Testing eight moments of three qubits

X, Y, Z are Pauli matrices. Does any state have these means?
  (a) ⟨X₂⟩ = 1, ⟨Z₁⟩ = 0.4, ⟨Z₃⟩ = −0.4, ⟨X₂Z₃⟩ = −0.4, ⟨Z₁X₂⟩ = 0.5, ⟨Z₁Z₃⟩ = −0.2, ⟨X₁Z₂Z₃⟩ = 0, ⟨Y₁Y₂Z₃⟩ = −0.4
  (b) ⟨X₂⟩ = −0.1, ⟨Z₁⟩ = 0, ⟨Z₃⟩ = −0.4, ⟨X₂Z₃⟩ = −0.2, ⟨Z₁X₂⟩ = 0.3, ⟨Z₁Z₃⟩ = −0.3, ⟨X₁Z₂Z₃⟩ = −0.5, ⟨Y₁Y₂Z₃⟩ = 0.7
  (c) ⟨X₂⟩ = −0.5, ⟨Z₁⟩ = −0.4, ⟨Z₃⟩ = 0.5, ⟨X₂Z₃⟩ = −0.5, ⟨Z₁X₂⟩ = 0.7, ⟨Z₁Z₃⟩ = −0.7, ⟨X₁Z₂Z₃⟩ = 0.5, ⟨Y₁Y₂Z₃⟩ = 0.3
  (d) ⟨X₂⟩ = 0.5, ⟨Z₁⟩ = −0.5, ⟨Z₃⟩ = −0.4, ⟨X₂Z₃⟩ = −0.1, ⟨Z₁X₂⟩ = −0.5, ⟨Z₁Z₃⟩ = 0.1, ⟨X₁Z₂Z₃⟩ = −0.8, ⟨Y₁Y₂Z₃⟩ = 0.3

(a) For A = x₁ + x₂·iY₁Z₂ + x₃·Z₃ + x₄·Z₁Z₃ + x₅·X₂Z₃ with real x, every state has ⟨A†A⟩ = xᵀMx ≥ 0. Here Mᵢⱼ is the real part of ⟨Oᵢ†Oⱼ⟩, for the operators O in A:
  M₁₁ = 1; M₁₂ = 0; M₁₃ = ⟨Z₃⟩; M₁₄ = ⟨Z₁Z₃⟩; M₁₅ = ⟨X₂Z₃⟩
  M₂₂ = 1; M₂₃ = 0; M₂₄ = ⟨X₁Z₂Z₃⟩; M₂₅ = ⟨Y₁Y₂Z₃⟩
  M₃₃ = 1; M₃₄ = ⟨Z₁⟩; M₃₅ = ⟨X₂⟩
  M₄₄ = 1; M₄₅ = ⟨Z₁X₂⟩
  M₅₅ = 1
With the given numbers, M = [[1, 0, −0.4, −0.2, −0.4], [0, 1, 0, 0, −0.4], [−0.4, 0, 1, 0.4, 1], [−0.2, 0, 0.4, 1, 0.5], [−0.4, −0.4, 1, 0.5, 1]]. No principal 2 × 2 minor is negative. Completing squares,
  10xᵀMx = (2/5)(5x₂ − 2x₅)² + (2/5)(5x₁ − 2x₃ − x₄ − 2x₅)² + (2/105)(21x₃ + 8x₄ + 21x₅)² + (1/3696)(176x₄ + 21x₅)² − (1513/880)x₅².

The squared forms are independent, so a negative coefficient makes xᵀMx negative for some x, and no state has these means. For example, A = iY₁Z₂ − 2Z₃ + 2X₂Z₃ demands 9 + 4⟨Y₁Y₂Z₃⟩ − 8⟨X₂⟩ ≥ 0, but 9 + 4·(−0.4) − 8 = −0.6.

(b) With the given numbers, M = [[1, 0, −0.4, −0.3, −0.2], [0, 1, 0, −0.5, 0.7], [−0.4, 0, 1, 0, −0.1], [−0.3, −0.5, 0, 1, 0.3], [−0.2, 0.7, −0.1, 0.3, 1]]. Completing squares,
  10xᵀMx = (1/10)(10x₂ − 5x₄ + 7x₅)² + (1/10)(−4x₁ + 10x₃ − x₅)² + (3/70)(14x₁ − 5x₄ − 4x₅)² + (1/1260)(90x₄ + 79x₅)² − (23/36)x₅².

No state has these means: A = 3iY₁Z₂ + 2Z₁Z₃ − 3X₂Z₃ demands 22 + 12⟨X₁Z₂Z₃⟩ − 18⟨Y₁Y₂Z₃⟩ − 12⟨Z₁X₂⟩ ≥ 0, but 22 + 12·(−0.5) − 18·0.7 − 12·0.3 = −0.2.

(c) With the given numbers, M = [[1, 0, 0.5, −0.7, −0.5], [0, 1, 0, 0.5, 0.3], [0.5, 0, 1, −0.4, −0.5], [−0.7, 0.5, −0.4, 1, 0.7], [−0.5, 0.3, −0.5, 0.7, 1]]. Completing squares,
  10xᵀMx = (1/10)(10x₂ + 5x₄ + 3x₅)² + (1/10)(10x₁ + 5x₃ − 7x₄ − 5x₅)² + (1/30)(15x₃ − x₄ − 5x₅)² + (11/210)(7x₄ + 5x₅)² + (156/35)x₅².

No square has a negative coefficient, which proves nothing by itself. But the means are those of |↑↑↑⟩ + |↑↓↑⟩ + 2|↑↓↓⟩ + 3|↓↑↑⟩ + |↓↑↓⟩ − 2|↓↓↑⟩ (with Z = 1 on ↑), of squared norm 20.

(d) With the given numbers, M = [[1, 0, −0.4, 0.1, −0.1], [0, 1, 0, −0.8, 0.3], [−0.4, 0, 1, −0.5, 0.5], [0.1, −0.8, −0.5, 1, −0.5], [−0.1, 0.3, 0.5, −0.5, 1]]. Completing squares,
  10xᵀMx = (1/10)(10x₂ − 8x₄ + 3x₅)² + (1/10)(10x₁ − 4x₃ + x₄ − x₅)² + (1/350)(−46x₃ + 35x₄ − 25x₅)² + (1/18025)(206x₃ + 115x₅)² + (1335/206)x₅².

The means pass, and are those of 2|↑↑↓⟩ + |↑↓↑⟩ + |↓↑↑⟩ + 3|↓↑↓⟩ + 2|↓↓↑⟩ + |↓↓↓⟩, of squared norm 20.